The second [3,1]P° level of four electrons on a many-valley donor of charge 4, by projecting the repulsion

In an isotropic effective-mass model, four electrons with spin and valley labels are bound to a fixed charge Z = 4. In the continuum and in effective hartree, H = Σᵢ(pᵢ²/2 − 4/rᵢ) + Σᵢ<ⱼ 1/rᵢⱼ. The sector [3,1]P° has an orbital function of Young symmetry [3,1] (three electrons can share an orbital, but not four), L = 1 and odd parity, with multiplets at E₁ ≤ E₂ ≤ …. Enclose E₂.

Bounds and ranges are rounded outwards (lower ends down, upper ends up), with the blocks' levels rounded down. The shares kept and each step's gap come from the printed numbers.

Without repulsion the orbitals lie at −8/n², and [3,1]P° begins with 1s³2p at −26; 1s³3p at −24.889; 1s³4p at −24.5. So E₂ ≥ −24.889. As Z → ∞ the second level becomes 1s³3p. The hydrogenic Slater integrals of 1s³3p, in units of Z, are F⁰ = 5/8 for 1s²; F⁰ = 1783/16384, G¹ = 891/65536 for 1s3p.

For a projector P on pair functions, Cauchy–Schwarz gives 1/r₁₂ ≥ P(P r₁₂ P)⁻¹P (Bazley). With a single function this replaces ⟨1/r₁₂⟩ by 1/⟨r₁₂⟩. At Z = 4 the six pairs of 1s³3p [3,1]P° are:
pair | number | ⟨1/r₁₂⟩ | ⟨r₁₂⟩ | share kept
1s² [2]S | 3 | F⁰ = 2.500 | 0.5469 | 73%
1s3p [1,1]P° | 2 | F⁰ − G¹/3 = 0.4172 | 3.159 | 76%
1s3p [2]P° | 1 | F⁰ + G¹/3 = 0.4534 | 3.146 | 70%
Summed over pairs, that keeps 6.44 of a repulsion of 8.79.

Let P cover all pairs from 1s, 2p–3p, so that an electron outside this set feels no repulsion. Lower all omitted orbitals of each l to the first of them, written for instance ≥4p (Fox). This comparison Hamiltonian splits into blocks. The inner block, with all four in the set, has 16 states, starting at −18.593 and −17.903. The others have infinitely degenerate levels. Here are the lowest few, one for each symmetry of the core, which is named by its largest component:
1s³ [3]S + ≥4p: −18.486 − 8/16 ≥ −18.986
1s²2p [2,1]P° + ≥2s: −14.721 − 8/4 ≥ −16.721
1s²2p [3]P° + ≥2s: −14.691 − 8/4 ≥ −16.691
1s² [2]S + ≥2s, ≥4p: −14.162 − 8/4 − 8/16 ≥ −16.662
The first undercuts −17.903, so E₂ ≥ −18.986.

Next we add hydrogenic shells or compact orbitals r^(l+j) exp(−8r), j = 0, 1, …, whose one-electron levels are also replaced by lower bounds. Compact (1,1) means one s and one p in all. At each step E₂ lies above the lesser of the two block columns, and below full CI in the same orbitals, all verified in interval arithmetic. Gaps are relative to 7.543, the best CI energy's rise above −24.889, and times leave out the integrals and the other moves.
step | added | states | inner block's second level | lowest other block | CI | gap | seconds | other moves tried, and their gaps
1 | 1s, 2p–3p | 16 | −17.903 | [3]S + ≥4p at −18.986 | −15.194 | 50% | 0.04 | –
2 | 4p–5p | 108 | −18.529 | [3]S + ≥6p at −18.703 | −16.548 | 29% | 0.03 | compact (1,1): 37%
3 | compact (1,1) | 430 | −17.911 | [3]S + ≥6p at −18.084 | −16.829 | 17% | 0.07 | 6p–7p: 27%
4 | compact (2,2,1) | 2028 | −17.605 | [3]S + ≥6p at −17.778 | −17.142 | 8.4% | 0.3 | 6p–7p: 15%
5 | compact (3,3,2,1) | 7498 | −17.483 | [3]S + ≥6p at −17.657 | −17.271 | 5.1% | 1.1 | 6p–7p: 6.9%
6 | 6p–7p | 13542 | −17.493 | [3]S + ≥8p at −17.559 | −17.287 | 3.6% | 1.5 | compact (5,4,3,2): 3.7%
7 | compact (5,4,3,2) | 36918 | −17.443 | [3]S + ≥8p at −17.510 | −17.346 | 2.2% | 7.6 | 8p–9p: 3.0%
Step 2 moves the limiting block's ≥4p to ≥6p, worth 8(1/16 − 1/36) = 0.278, and the bound, now set by [3]S + ≥6p, gains 0.283. Step 6 moves the limiting block's ≥6p to ≥8p, worth 8(1/36 − 1/64) = 0.0972, and the bound, now set by [3]S + ≥8p, gains 0.098. The block [3]S + ≥8p still limits the last step. Further shells weren't added, within the limits set on the ladder. Thus −17.510 ≤ E₂ ≤ −17.346, from step 7.

These diagnostics are uncertified, and use unrounded values. The last CI state's repulsion of 6.28 comes mainly from the pair symmetries below. The fourth column is the share that the projection misses in each step's own CI state. The last is how far the second inner level, whichever state that then is, falls if this symmetry's repulsion is dropped.
symmetry | pairs | repulsion | missed at steps 1–7 | fall
[2]S | 2.99 | 5.92 | 26%, 26%, 6.5%, 2.7%, 1.8%, 1.8%, 1.4% | 6.61
[1,1]P° | 2.00 | 0.228 | 22%, 1.4%, 1.4%, 1.3%, 1.3%, 0.56%, 0.48% | 0.445
[2]P° | 1.00 | 0.129 | 30%, 2.1%, 2.3%, 1.8%, 1.5%, 0.90%, 0.76% | 0.198
In all 0.084 is missed, 97% of it in [2]S pairs, against a last gap of 0.164 that includes a drop of 0.067 to the block [3]S + ≥8p. Traces aside, the CI state (in brackets, the inner block's) has 2.993 (2.994) s and 1.007 (1.006) p electrons, and in unscreened orbitals it includes 47% (48%) 1s³5p, 25% (21%) 1s³6p, 7.1% (10%) 1s³4p and 5.7% (4.7%) 1s³3p.

The [3,1]P° continuum starts at the lowest [3]S level of three electrons, which a separate calculation puts in [−17.30, −17.29]. So E₂ is bound by 0.04 to 0.22. Step 7's other eigenvalues put E₁ in [−17.520, −17.417]. With the inner block's next level in place of its second, the best step gives only E₃ ≥ −17.510, which proves no gap above E₂.

Beyond first order, Δ = E₂ + (14/9)Z² − 2.19695Z lies in [−1.409, −1.244]. Projection and CI at other charges give:
Z = 6 (1s, 2p–6p + 14 compact): E₂ in [−44.228, −44.057], Δ in [−1.410, −1.238]
Z = 10 (1s, 2p–6p + 14 compact): E₂ in [−135.174, −134.799], Δ in [−1.588, −1.212]